Ising model on the close-packed bilayer, with J₁, J₁′, J₂, W and h

The infinite close-packed bilayer consists of the integer points (x, y, z) with z = 0 or 1 and x − y ≡ z mod 3, with metric R² = x² + xy + y² + 2z². Each site has a spin σ = ±1, and H = Σ J σᵢσⱼ + Σ W σᵢσⱼσₖ − Σ h σᵢ, counting each pair once, with couplings labelled by symmetry class. W acts on every image of the equilateral triangle (0,0,0), (1,1,0), (−1,2,0) (1 per site).

class | R² | example | pairs per site
1 | 3 | (0,0,0) to (1,1,0), Δz = 0 | 3
1′ | 3 | (0,0,0) to (1,0,1), Δz = ±1 | 3/2
2 | 6 | (0,0,0) to (0,2,1) | 3/2

Bound the ground-state energy per site, E₀, for (J₁, J₁′, J₂, W, h) = (5, −5, −2, −1, 1), (12, 9, 3, 2, 6) and (4, −2, 1, −1, 17).

With spatial averages M = ⟨σ⟩, C = ⟨σᵢσⱼ⟩ and T = ⟨σᵢσⱼσₖ⟩, the energy per site is E = 3J₁C₁ + (3/2)J₁′C₁′ + (3/2)J₂C₂ + WT − hM. An inequality that holds in every state of a small cluster can be averaged over all the cluster's symmetry images. That makes it a linear constraint on these moments in any configuration, periodic or not. Below, a, b, c, … are the values on a cluster's sites, in order, and brackets give the classes of their pairs. Each step adds a constraint that the last optimum violates, and minimizes E again. The steps were picked from a wider search, with the final certificate known.

For (5, −5, −2, −1, 1), E = −M + 15C₁ − (15/2)C₁′ − 3C₂ − T. Term by term, E ≥ −55/2 at the moments (M, C₁, C₁′, C₂, T) = (1, −1, 1, 1, 1).
On the pair a (0,0,0), b (1,1,0) [in class 1], L₁ = ⟨(1−a)(1−b)⟩ = 1 − 2M + C₁ ≥ 0. It was −2 at the last optimum; now linear programming gives E ≥ −53/2 at (0, −1, 1, 1, 1).
On the equilateral triangle a (0,0,0), b (1,1,0), c (−1,2,0) [all pairs in class 1], ⟨(a+b+c)²⟩ = 3 + 6C₁ ≥ 1, as the sum is odd, so L₂ = 1 + 3C₁ ≥ 0. It was −2; now E ≥ −101/6 at (1/3, −1/3, 1, 1, 1).
On (0,0,0), (1,1,0), (1,0,1) [ab in class 1; ac, bc in 1′], (a+b−c)² ≥ 1 gives L₃ = 1 + C₁ − 2C₁′ ≥ 0. It was −4/3; now E ≥ −71/6 at (1/3, −1/3, 1/3, 1, 1).
On (0,0,0), (1,1,0), (0,2,1) [ab in 1; bc in 1′; ac in 2], (a+b−c)² ≥ 1 gives L₄ = 1 + C₁ − C₁′ − C₂ ≥ 0. It was −2/3; now E ≥ −59/6 at (1/3, −1/3, 1/3, 1/3, 1).
On (0,0,0), (1,1,0), (−1,2,0) [all pairs in class 1; abc in T], L₅ = ⟨(1−a)(1−b)(1−c)⟩ = 1 − 3M + 3C₁ − T ≥ 0. It was −2; now E ≥ −55/6 at (−1/3, −1/3, 1/3, 1/3, 1).
On the regular tetrahedron a (2,−1,0), b (0,0,0), c (1,1,0), d (1,0,1) [ab, ac, bc in 1; ad, bd, cd in 1′], ⟨(a+b+c−d+1)²⟩ = 5 + 4M + 6C₁ − 6C₁′ ≥ 1, so L₆ = 2 + 2M + 3C₁ − 3C₁′ ≥ 0. It was −2/3; now E ≥ −17/2 at (0, −1/3, 1/3, 1/3, 0).
On a (0,0,0), b (1,1,0), c (−1,2,0), d (1,0,1), e (0,2,1) [ab, ac, bc, de in 1; ad, bd, be, ce in 1′; ae, cd in 2], ⟨(a+b+c−d−e)²⟩ = 5 + 8C₁ − 8C₁′ − 4C₂ ≥ 1, so L₇ = 1 + 2C₁ − 2C₁′ − C₂ ≥ 0. It was −2/3; now E ≥ −41/6 at (−1/3, −1/3, 1/9, 1/9, 1).
The certificate is E + 41/6 = (11/6)L₂ + (2/3)L₅ + (1/2)L₆ + 3L₇ + (1/3)(1 − T), in which no term is negative. From above, a search of periodic cells suggests σ = +1 only where x ≡ 0 mod 3 (6-site cell). Per cell 12 of 18, 4 of 9 and 4 of 9 pairs are antiparallel, which matches the optimum, so E₀ = −41/6.
Relative to the ordering energy (a uniformly random configuration’s energy minus this one’s), 41/6, the gap went 302%, 288%, 146%, 73%, 44%, 34%, 24%, 0, and dropping one constraint reopens it to 54% (L₂), 15% (L₅), 4.9% (L₆) or 24% (L₇). For general couplings the multipliers are (6J₁ + 5J₁′ − 4J₂ − 2h)/6 on L₂, (2J₂ + h − J₁′)/3 on L₅, (2J₂ − J₁′)/2 on L₆, −3J₂/2 on L₇ and (J₁′ − 2J₂ − 3W − h)/3 on (1 − T). Varying h alone, the proof holds for −1 ≤ h ≤ 2.

For (12, 9, 3, 2, 6), E = −6M + 36C₁ + (27/2)C₁′ + (9/2)C₂ + 2T. With L₁ to L₇, E ≥ −34 at (1/3, −1/3, −1, −1, −1).
On (0,0,0), (0,2,1) [in class 2], L₈ = ⟨(1−a)(1−b)⟩ = 1 − 2M + C₂ ≥ 0. It was −2/3; now E ≥ −32 at (0, −1/3, −1, −1, −1).
On the sites of L₃, (a+b+c)² ≥ 1 gives L₉ = 1 + C₁ + 2C₁′ ≥ 0. It was −4/3; now E ≥ −23 at (0, −1/3, −1/3, −1, −1).
On the sites of L₄, (a+b+c)² ≥ 1 gives L₁₀ = 1 + C₁ + C₁′ + C₂ ≥ 0. It was −2/3; now E ≥ −22 at (1/3, −1/3, −1/3, −1/3, −1).
On the sites of L₆, ⟨(a+b+c+d−1)²⟩ = 5 − 8M + 6C₁ + 6C₁′ ≥ 1, so L₁₁ = 2 − 4M + 3C₁ + 3C₁′ ≥ 0. It was −4/3; now E ≥ −20 at (0, −1/3, −1/3, −1/3, −1).
On the sites of L₅, L₁₂ = ⟨(1+a)(1+b)(1+c)⟩ = 1 + 3M + 3C₁ + T ≥ 0. It was −1; now E ≥ −18 at (1/5, −1/3, −1/15, −3/5, −3/5).
On the regular octahedron a (0,0,0), b (1,1,0), c (−1,2,0), d (1,0,1), e (−1,1,1), f (0,2,1) [ab, ac, bc, de, df, ef in 1; ad, ae, bd, bf, ce, cf in 1′; af, be, cd in 2], ⟨(a+b+c+d+e+f−1)²⟩ = 7 − 12M + 12C₁ + 12C₁′ + 6C₂ ≥ 1, so L₁₃ = 1 − 2M + 2C₁ + 2C₁′ + C₂ ≥ 0. It was −4/5; now E ≥ −15 at (0, −1/3, −1/3, 1/3, 0).
The certificate is E + 15 = (47/8)L₂ + (9/8)L₉ + (3/4)L₁₁ + 2L₁₂ + (9/2)L₁₃. Take σ = −1 only where y + 2z ≡ 0, 1 mod 4 (8-site cell). Per cell 16 of 24, 8 of 12 and 4 of 12 pairs are antiparallel, which matches the optimum, so E₀ = −15.
Relative to the ordering energy, 15, the gap went 127%, 113%, 53%, 47%, 33%, 20%, 0, and dropping one constraint reopens it to 6.7% (L₉), 6.7% (L₁₁), 20% (L₁₂) or 20% (L₁₃). Dropping just L₂ costs nothing. As C₁′ = −1/3 − (1/6)L₂ + (1/2)L₉, any configuration within ε of E₀ has −1/3 − (4/141)ε ≤ C₁′ ≤ −1/3 + (4/9)ε.

For (4, −2, 1, −1, 17), E = −17M + 12C₁ − 3C₁′ + (3/2)C₂ − T. With L₁ to L₁₃, E ≥ −61/6 at (1/3, −1/3, 1/3, −1/3, −1).
On the sites of L₆, ⟨(a+b+c−d−1)²⟩ = 5 − 4M + 6C₁ − 6C₁′ ≥ 1, so L₁₄ = 2 − 2M + 3C₁ − 3C₁′ ≥ 0. It was −2/3; now E ≥ −93/10 at (2/5, −1/5, 1/5, −1/5, −4/5).
On the sites of L₁₃, ⟨(a+b+c+d+e+f−3)²⟩ = 15 − 36M + 12C₁ + 12C₁′ + 6C₂ ≥ 1, so L₁₅ = 7 − 18M + 6C₁ + 6C₁′ + 3C₂ ≥ 0. It was −4/5; now E ≥ −9 at (1/2, 0, 1/3, 0, −1/2).
The certificate is E + 9 = (3/2)L₁ + L₅ + (3/8)L₈ + (7/4)L₁₄ + (3/8)L₁₅. Take σ = −1 only at (0,0,0), (1,3,1), with periods (2,2,0), (−2,4,0) (8-site cell). Per cell 12 of 24, 4 of 12 and 6 of 12 pairs are antiparallel, which matches the optimum, so E₀ = −9.
Relative to the ordering energy, 9, the gap went 13%, 3.3%, 0, and dropping one constraint reopens it to 5.6% (L₁), 20% (L₅), 5.6% (L₈), 13% (L₁₄) or 3.3% (L₁₅). The simpler choice of σ = −1 only where x ≡ 0 mod 3 (6-site cell) has moments (1/3, −1/3, 1/9, 1/9, −1), so the certificate's nonzero term is L₈ = 4/9, and it lies (3/8)·(4/9) = 1/6 above the lower bound.

The searches whose results were kept took 0.07 s, with candidate clusters and inequalities already listed.